Density-matrix conditions for an 11-site piece of the triangular lattice in the Hubbard model

The sites, with one orbital each, lie on a triangular grid:

       1           2   3
 4   5   6       7   8
   9      10  11

The 14 nearest-neighbour bonds are 2–3, 4–5–6, 7–8, 10–11, 1–5, 1–6, 2–7, 2–8, 3–8, 4–9, 5–9, 6–10 and 7–11. The Hamiltonian is H = −t Σ hᵢⱼ + U Σ nᵢ↑nᵢ↓, where hᵢⱼ = Σσ (c†ᵢσ cⱼσ + h.c.) hops along a bond. Here t = 1 and U = 8, so energies are in units of t.

We bound E₀, the lowest energy of this finite lattice model with 10 electrons and any spin, by minimizing ⟨H⟩ under conditions that every two-electron density matrix obeys. The dual solutions are verified in interval arithmetic.

Bounds are rounded outwards (lower ones down, upper ones up). Gaps, gains and their percentages come from the printed numbers.

The one-electron levels are −2.685, −2.613, −1.466, −0.896, −0.066, 0.740, 1 (twice), 1.372, 1.644 and 1.968, so 10 free electrons close a shell below a gap of 0.806. The best determinant found, which breaks spin symmetry with |n↑ − n↓| up to 0.94, gives E₀ ≤ −4.582 and a Lanczos vector of spin 0 over 213,444 determinants gives E₀ ≤ −6.292, a correlation energy of 1.710.

Averaged over spin rotations and the four permutations of the sites that preserve H, the one- and two-electron density matrices have 2023 distinct entries, which fix ⟨H⟩ and are tied by ⟨Σnᵢ⟩ = 10 and ⟨c†c(Σnᵢ − 10)⟩ = 0. Condition D asks for ⟨A†A⟩ ≥ 0 for every combination A of products cc, which gives blocks of 66 singlet and 55 triplet pairs. Alone, it lets all 45 electron pairs take the ground state of two electrons with the one-body terms divided by 9. That energy is at least −0.5888 for a singlet and −0.5887 for a triplet, so E₀ ≥ 45×(−0.5888) = −26.4960. This puts 5.69 electrons in one orbital.

Q does the same for c†c†, and G for c†c less a constant, with 121 charge and 121 spin operators. T1 and T2 ask for ⟨A†A + AA†⟩ ≥ 0 with A made of ccc or of c†cc, in which three-electron terms cancel. Here their terms lie on at most two sites or on one of the 16 connected triples. Symmetry splits the blocks further.

conditions | largest block | seconds | E₀ ≥ | gap/correlation energy
DQ | 47 | 3.0 | −11.116 | 282%
DG | 83 | 6.2 | −7.918 | 95%
DQG | 83 | 6.4 | −7.725 | 84%
DQG + T1 | 95 | 9.3 | −7.098 | 47%
DQG + T2 terms within a bond | 83 | 6.3 | −7.537 | 73%
DQG + T2 terms on any two sites | 231 | 9.9 | −7.008 | 42%
DQG + T1 + T2 | 294 | 16 | −6.711 | 25%

The optima found violate the missing conditions by these lowest eigenvalues, for A with a unit vector of coefficients over distinct products of spin orbitals.

optimum | Q (singlet, triplet) | G (charge, spin) | T1 (spin ½, 3/2) | T2 (spin ½, 3/2)
D | −4.0, −4.0 | −20, −23 | −3.9, −1.5 | −11, −9.3
DQ | imposed | −0.71, −0.86 | −0.16, −0.088 | −0.87, −0.89
DG | −0.080, −0.014 | imposed | −0.097, −0.039 | −0.12, −0.081
DQG | imposed | imposed | −0.075, −0.031 | −0.11, −0.082
DQG + T1 | imposed | imposed | imposed | −0.056, −0.080

A most violated T2 operator at the DQG optimum has 1%, 60% and 39% of its weight on one, two and three sites. Of the 1.014 that T1 and T2 gain together, T1 alone brings 62% and T2 within bonds 19%. Taking one block out of DQG lowers its unrounded bound by 0.854 for D's singlets, 0.529 for G's spin block, 0.193 for Q's singlets, 0.108 for G's charge block and 0.004 for D's triplets, and by under 0.001 for Q's triplets. Some of the uncertified optimal moments compare with the symmetry-averaged trial state's as follows.

moment | DQ | DQG | all five | trial state
⟨n₁⟩ | 0.909 | 0.915 | 0.902 | 0.841
⟨n₂⟩ | 0.891 | 0.886 | 0.901 | 1.014
⟨n₃⟩ | 0.923 | 0.925 | 0.942 | 0.986
⟨n₄⟩ | 0.904 | 0.908 | 0.900 | 0.846
⟨n₅⟩ | 0.872 | 0.865 | 0.814 | 0.698
⟨n₁↑n₁↓⟩ | 0.010 | 0.021 | 0.028 | 0.029
⟨n₂↑n₂↓⟩ | 0.006 | 0.020 | 0.031 | 0.040
⟨n₃↑n₃↓⟩ | 0.009 | 0.016 | 0.023 | 0.027
⟨n₄↑n₄↓⟩ | 0.009 | 0.022 | 0.028 | 0.028
⟨n₅↑n₅↓⟩ | 0.008 | 0.023 | 0.039 | 0.037
⟨h₁₅⟩ | 0.996 | 0.714 | 0.748 | 0.820
⟨h₁₆⟩ | 0.950 | 0.780 | 0.792 | 0.985
⟨h₂₃⟩ | 0.802 | 0.658 | 0.607 | 0.600
⟨h₂₇⟩ | 0.639 | 0.613 | 0.603 | 0.565
⟨h₂₈⟩ | 0.900 | 0.660 | 0.559 | 0.027
⟨S₁·S₅⟩ | −0.798 | −0.258 | −0.218 | −0.154
⟨S₁·S₆⟩ | −0.688 | −0.318 | −0.308 | −0.394
⟨S₂·S₃⟩ | −0.562 | −0.272 | −0.274 | −0.456
⟨S₂·S₇⟩ | −0.324 | −0.209 | −0.251 | −0.410
natural occupation 4 | 1.789 | 1.474 | 1.449 | 1.445
natural occupation 5 | 1.254 | 1.029 | 1.003 | 1.001
natural occupation 6 | 0.441 | 0.556 | 0.621 | 1.000
natural occupation 7 | 0.256 | 0.522 | 0.536 | 0.541

As U varies, the first three rungs give these lower bounds.

U | best determinant | trial spin | E₀ ≤ | DQ | DG | DQG | last gap/correlation energy
−4 | −26.129 | 0 | −27.764 | −180.986 | −28.344 | −28.161 | 24%
1 | −13.083 | 0 | −13.241 | −13.810 | −13.306 | −13.282 | 26%
2 | −10.734 | 0 | −11.364 | −12.862 | −11.638 | −11.552 | 30%
4 | −7.219 | 0 | −8.610 | −11.889 | −9.570 | −9.425 | 59%
8 | −4.582 | 0 | −6.292 | −11.116 | −7.918 | −7.725 | 84%
16 | −3.006 | 0 | −4.625 | −10.558 | −7.097 | −6.642 | 125%